The best order of 9 unequal ions in a linear harmonic trap

9 classical particles move on the x axis: 7 of kind A (charge q = 1, trap energy 0.5x²), 1 of kind B (charge q = 6, trap energy 0.5x²) and 1 of kind C (charge q = 9, trap energy 0.5x²). A pair at distance r adds qq′/r. Find the order in the ground state, and enclose its energy E₀.

Bounds, including the cost of other orders, are rounded outwards (lower ones down, upper ones up), and the closest rival's energy down and its slack up. Percentages come from the printed bounds.

Clusters first. Write each trap energy as kx²/2. The k total 9, so Lagrange's identity bounds the trap energy below by Σ_pairs kk′r²/18, and each pair can be minimized alone.
pair | number | energy | best r | minimum
AA | 21 | (1/18)r² + 1/r | 2.08 | 0.7211
AB | 7 | (1/18)r² + 6/r | 3.78 | 2.3811
AC | 7 | (1/18)r² + 9/r | 4.327 | 3.1201
BC | 1 | (1/18)r² + 54/r | 7.862 | 10.3024
So E₀ ≥ 63.95. The sum of a triple's three such pair energies has the minimum (certified as below) AAA 2.414 (×35), AAB 5.738 (×21), AAC 7.217 (×21), BAC 15.807 (×7). Each pair lies in 7 triples, and dividing the total by 7 gives E₀ ≥ 66.74. The 126 clusters of 4, divided by 21, give 68.76. The 126 clusters of 5, divided by 35, give 70.36.

In a fixed order each pair energy is convex in x′ − x, so it lies above its tangent at trial positions, a constant force qq′/r². The particles then decouple. With G the net force on one from the others, minimizing kx²/2 − Gx gives E ≥ E_trial − Σ (kx − G)²/(2k) for that whole order. Take BAAAAAAAC at −4.2, −2, −1.3, −0.7, −0.1, 0.5, 1.2, 1.9, 4.6. For each later particle, a row gives the distance, the pair energy and the force on that particle.
B₁ | 2.2, 2.727, 1.2397 | 2.9, 2.069, 0.7134 | 3.5, 1.714, 0.4898 | 4.1, 1.463, 0.3569 | 4.7, 1.277, 0.2716 | 5.4, 1.111, 0.2058 | 6.1, 0.984, 0.1612 | 8.8, 6.136, 0.6973
A₂ | 0.7, 1.429, 2.0408 | 1.3, 0.769, 0.5917 | 1.9, 0.526, 0.277 | 2.5, 0.4, 0.16 | 3.2, 0.313, 0.0977 | 3.9, 0.256, 0.0657 | 6.6, 1.364, 0.2066
A₃ | 0.6, 1.667, 2.7778 | 1.2, 0.833, 0.6944 | 1.8, 0.556, 0.3086 | 2.5, 0.4, 0.16 | 3.2, 0.313, 0.0977 | 5.9, 1.525, 0.2585
A₄ | 0.6, 1.667, 2.7778 | 1.2, 0.833, 0.6944 | 1.9, 0.526, 0.277 | 2.6, 0.385, 0.1479 | 5.3, 1.698, 0.3204
A₅ | 0.6, 1.667, 2.7778 | 1.3, 0.769, 0.5917 | 2, 0.5, 0.25 | 4.7, 1.915, 0.4074
A₆ | 0.7, 1.429, 2.0408 | 1.4, 0.714, 0.5102 | 4.1, 2.195, 0.5354
A₇ | 0.7, 1.429, 2.0408 | 3.4, 2.647, 0.7785
A₈ | 2.7, 3.333, 1.2346
particle | G | kx | slack
B₁ | −4.1357 | −4.2 | 0.00207
A₂ | −2.1998 | −2 | 0.0200
A₃ | −1.5428 | −1.3 | 0.0295
A₄ | −0.3582 | −0.7 | 0.0584
A₅ | 0.0792 | −0.1 | 0.0161
A₆ | 1.126 | 0.5 | 0.196
A₇ | 0.5537 | 1.2 | 0.209
A₈ | 2.0389 | 1.9 | 0.00965
C₉ | 4.4387 | 4.6 | 0.0130
The rows' pair energies sum to 17.481 + 5.057 + 5.294 + 5.109 + 4.851 + 4.338 + 4.076 + 3.333, and the trap adds 25.145. The minimum for BAAAAAAAC is therefore in [74.13, 74.69].

trial for BAAAAAAAC | lower | upper | gap/E₀
equal spacing 1.1 from −4.4, matched to the equilibrium | −28 | 88 | 155%
equilibrium rounded to 0.1 | 74.13 | 74.69 | 0.75%
equilibrium rounded to 0.01 | 74.632 | 74.648 | 0.021%
equilibrium rounded to 0.001 | 74.647297 | 74.647375 | 0.00010%
Measured from the final upper bound, the cluster bounds leave 14%, 11%, 7.9% and 5.7%.

The closest rival, ABAAAAAAC, taken at −4.1, −2.8, −1.2, −0.6, 0, 0.7, 1.3, 2, 4.7, has the unbalanced forces 0.069, −0.066, −0.603, 0.584, 1.007, −1.189, 0.078, 0.181, −0.062, so it can't go below its energy less its slack, 81.694 − 1.593 = 80.101. Certifying all 36 orders (up to reflection) at their equilibria, in interval arithmetic, took 0.09 s. The table has the lowest 14 and the highest two.
rank | order | spacings | E, at least
1 | BAAAAAAAC | 2.17, 0.72, 0.63, 0.60, 0.61, 0.64, 0.72, 2.65 | 74.647371
2 | ABAAAAAAC | 1.29, 1.58, 0.66, 0.61, 0.60, 0.63, 0.72, 2.67 | 81.62
3 | ACAAAAAAB | 1.48, 1.92, 0.67, 0.61, 0.60, 0.63, 0.71, 2.19 | 84.73
4 | AABAAAAAC | 0.75, 1.18, 1.37, 0.63, 0.61, 0.63, 0.72, 2.69 | 85.83
5 | AAAAAAABC | 0.77, 0.65, 0.60, 0.58, 0.59, 0.63, 1.47, 3.56 | 86.31
6 | AAABAAAAC | 0.74, 0.65, 1.15, 1.27, 0.63, 0.64, 0.72, 2.71 | 88.40
7 | AAAAAABAC | 0.76, 0.64, 0.59, 0.58, 0.60, 1.29, 1.35, 2.82 | 88.75
8 | AAAABAAAC | 0.74, 0.64, 0.61, 1.16, 1.24, 0.66, 0.72, 2.73 | 89.69
9 | AAAAABAAC | 0.75, 0.64, 0.59, 0.60, 1.20, 1.25, 0.74, 2.76 | 89.81
10 | AAAAAAACB | 0.76, 0.65, 0.60, 0.58, 0.59, 0.64, 1.78, 3.34 | 90.21
11 | AACAAAAAB | 0.75, 1.38, 1.65, 0.64, 0.61, 0.63, 0.71, 2.21 | 90.77
12 | ABAAAAACA | 1.27, 1.60, 0.66, 0.61, 0.61, 0.67, 1.93, 1.46 | 92.07
13 | AAAAAACAB | 0.75, 0.64, 0.59, 0.58, 0.61, 1.55, 1.55, 2.37 | 94.15
14 | AAACAAAAB | 0.74, 0.65, 1.36, 1.52, 0.63, 0.63, 0.71, 2.23 | 94.36
35 | AAAABCAAA | 0.72, 0.61, 0.58, 1.08, 2.45, 1.28, 0.62, 0.71 | 114.13
36 | AAAACBAAA | 0.72, 0.61, 0.59, 1.31, 2.44, 1.07, 0.61, 0.70 | 114.56
The first equilibrium's energy is at most 74.647372. So 74.647371 ≤ E₀ ≤ 74.647372, and the ground state is BAAAAAAAC. Any inequivalent order costs at least 6.9 more, about 9.2% of E₀.